From D towards DQG, one inequality at a time: sextet MoCl at 4.6 Å, (7e, 7o)

The bond is stretched from 2.29 to 4.6 Å. H is the Coulomb Hamiltonian of 7 electrons in the 7 natural orbitals of a ⁶A₁ CASSCF/def2-SVP (core potential on Mo) solution, with 12 inner orbitals (6 a₁, 3 b₁, 3 b₂) kept full. This finite model is defined by its integrals in double precision, and its lower bounds say nothing about the continuum.

Orbitals (C2v labels; main atomic weights):
1 (a₁): σ; Cl 3p 57%, Mo 5s 40%
2 (a₁): Mo 4dσ
3 (a₁), 4 (a₂): Mo 4dδ
5 (b₁), 6 (b₂): Mo 4dπ
7 (a₁): σ*; Mo 5s 52%, Cl 3p 43%

The determinant Φ with occupations |2111110⟩ and unpaired spins up lies at −526.7297 hartree. E is H's lowest sextet eigenvalue, in millihartree (mEh) from there, and −E will be called the correlation energy. Starting from the D lower bound, how much does each short violated inequality of type Q or G buy?

Energy bounds are rounded outwards (lower ones down, upper ones up). The gaps and percentages that follow come from the printed numbers, and are rounded up where marked ≤.

⟨H⟩ is linear in the one- and two-electron density matrices (the moments), so its minimum under conditions that every state obeys is a lower bound, here certified in interval arithmetic. The minimizing moments are called the optimum. With annihilators a, occupations n = a†a and their total N, ⟨B†B⟩ ≥ 0 for any linear combination B of monomials aa (D), a†a† (Q) or a†a (G). With S_z = S = 5/2, the sum rules are ⟨X(N↑ − 6)⟩ = ⟨X(N↓ − 1)⟩ = ⟨XS₊⟩ = 0 for X = 1 or a†a.

Full CI (18 ⁶A₁ functions) gives a state Ψ with the leading weights |2111110⟩ 0.3967, |1111111⟩ 0.3866, |0111112⟩ 0.2165 and occupations 1.180, 1.000, 1.000, 1.000, 1.000, 1.000, 0.820. With such a weight, Φ may lie well above the Hartree–Fock determinant, which would make relative gaps look smaller. Ψ proves E ≤ −130.7819 and is numerically exact, so a lower bound's gap to that is its own slack. D gives E ≥ −1893.0, a gap of 1347% of the correlation energy, and DQG gives E ≥ −130.7820 (≤ 0.000077%, in 0.3 s). Each step below finds a few monomials that expose a violation in the last optimum, imposes the condition on all their combinations (a small block of its matrix), and minimizes again. Progress is given as a share of the way from D to DQG. Moments are uncertified, and those of the D optimum include the occupations 2.020, 0.000, 1.754, 1.746, 0.000, 0.000, 1.480.

Step 1. The optimum violates G on orbitals 1 [σ] and 3 [Mo 4dδ]. For B = a†₁↑a₃↑, B†B = (1−n₁↑)n₃↑ = n₃↑ − n₁↑n₃↑ has the mean 0.355 in Ψ, but −2.837 in that optimum. Then E ≥ −1893.0, with no visible gain.

Step 2. The optimum violates G on orbitals 1 [σ] and 4 [Mo 4dδ]. For B = a†₄↑a₁↑, B†B = n₁↑(1−n₄↑) = n₁↑ − n₁↑n₄↑ has the mean 0.022 in Ψ, but −6.927 in that optimum. Then E ≥ −1857.1, up by 35.9, and 2.0% of the way.

Step 3. The optimum violates G on orbitals 1 [σ] and 5 [Mo 4dπ]. For B = a†₁↑a₅↑, B†B = (1−n₁↑)n₅↑ = n₅↑ − n₁↑n₅↑ has the mean 0.355 in Ψ, but −2.268 in that optimum. Then E ≥ −1857.1, with no visible gain.

Step 4. The optimum violates G on orbitals 1 [σ] and 6 [Mo 4dπ]. For B = a†₆↑a₁↑, B†B = n₁↑(1−n₆↑) = n₁↑ − n₁↑n₆↑ has the mean 0.022 in Ψ, but −5.184 in that optimum. Then E ≥ −1841.5, up by 15.6, and 2.9% of the way.

Step 5. The optimum violates G on orbitals 1 [σ] and 2 [Mo 4dσ]. For B = a†₁↑a₂↑, B†B = (1−n₁↑)n₂↑ = n₂↑ − n₁↑n₂↑ has the mean 0.355 in Ψ, but −3.202 in that optimum. Then E ≥ −1703.3, up by 138.2, and 11% of the way.

Step 6. The optimum violates G on orbitals 3 [Mo 4dδ] and 7 [σ*]. For B = a†₃↑a₇↑, B†B = (1−n₃↑)n₇↑ = n₇↑ − n₃↑n₇↑ has the mean 0.022 in Ψ, but −7.117 in that optimum. Then E ≥ −1681.5, up by 21.8, and 12% of the way.

Step 7. The optimum violates G on orbitals 2 [Mo 4dσ] and 7 [σ*]. For B = a†₇↑a₂↑, B†B = n₂↑(1−n₇↑) = n₂↑ − n₂↑n₇↑ has the mean 0.535 in Ψ, but −4.666 in that optimum. Then E ≥ −1680.6, up by 0.9, and 12% of the way.

Step 8. The optimum violates G on orbitals 5 [Mo 4dπ] and 7 [σ*]. For B = a†₇↑a₅↑, B†B = n₅↑(1−n₇↑) = n₅↑ − n₅↑n₇↑ has the mean 0.535 in Ψ, but −5.242 in that optimum. Then E ≥ −1462.7, up by 217.9, and 24% of the way.

Step 9. The optimum violates G on orbitals 4 [Mo 4dδ] and 7 [σ*]. For B = a†₇↑a₄↑, B†B = n₄↑(1−n₇↑) = n₄↑ − n₄↑n₇↑ has the mean 0.535 in Ψ, but −2.993 in that optimum. Then E ≥ −1396.4, up by 66.3, and 28% of the way.

Step 10. The optimum violates G on orbitals 6 [Mo 4dπ] and 7 [σ*]. For B = a†₇↑a₆↑, B†B = n₆↑(1−n₇↑) = n₆↑ − n₆↑n₇↑ has the mean 0.535 in Ψ, but −4.765 in that optimum. Then E ≥ −1277.7, up by 118.7, and 35% of the way.

Some later steps, taken in the same way:
step | type | the block's lowest eigenvalue | E ≥ | of the way | gap over −E
15 | G | −1.5 | −1106.9 | 45% | 746%
20 | G | −1.6 | −874.3 | 58% | 569%
30 | G | −0.90 | −673.3 | 69% | 415%
40 | G | −0.75 | −651.8 | 70% | 398%

At step 10, withdrawing the block of step 1, 2, 3, 4, 5, 6, 7, 8, 9 or 10 would cost 364.8, 524.8, 489.6, 489.6, 477.6, 400.1, 370.6, 374.1, 132.0 or 118.7 mEh. After step 40, the whole matrices still have an eigenvalue of −0.86 in Q and −1.7 in G.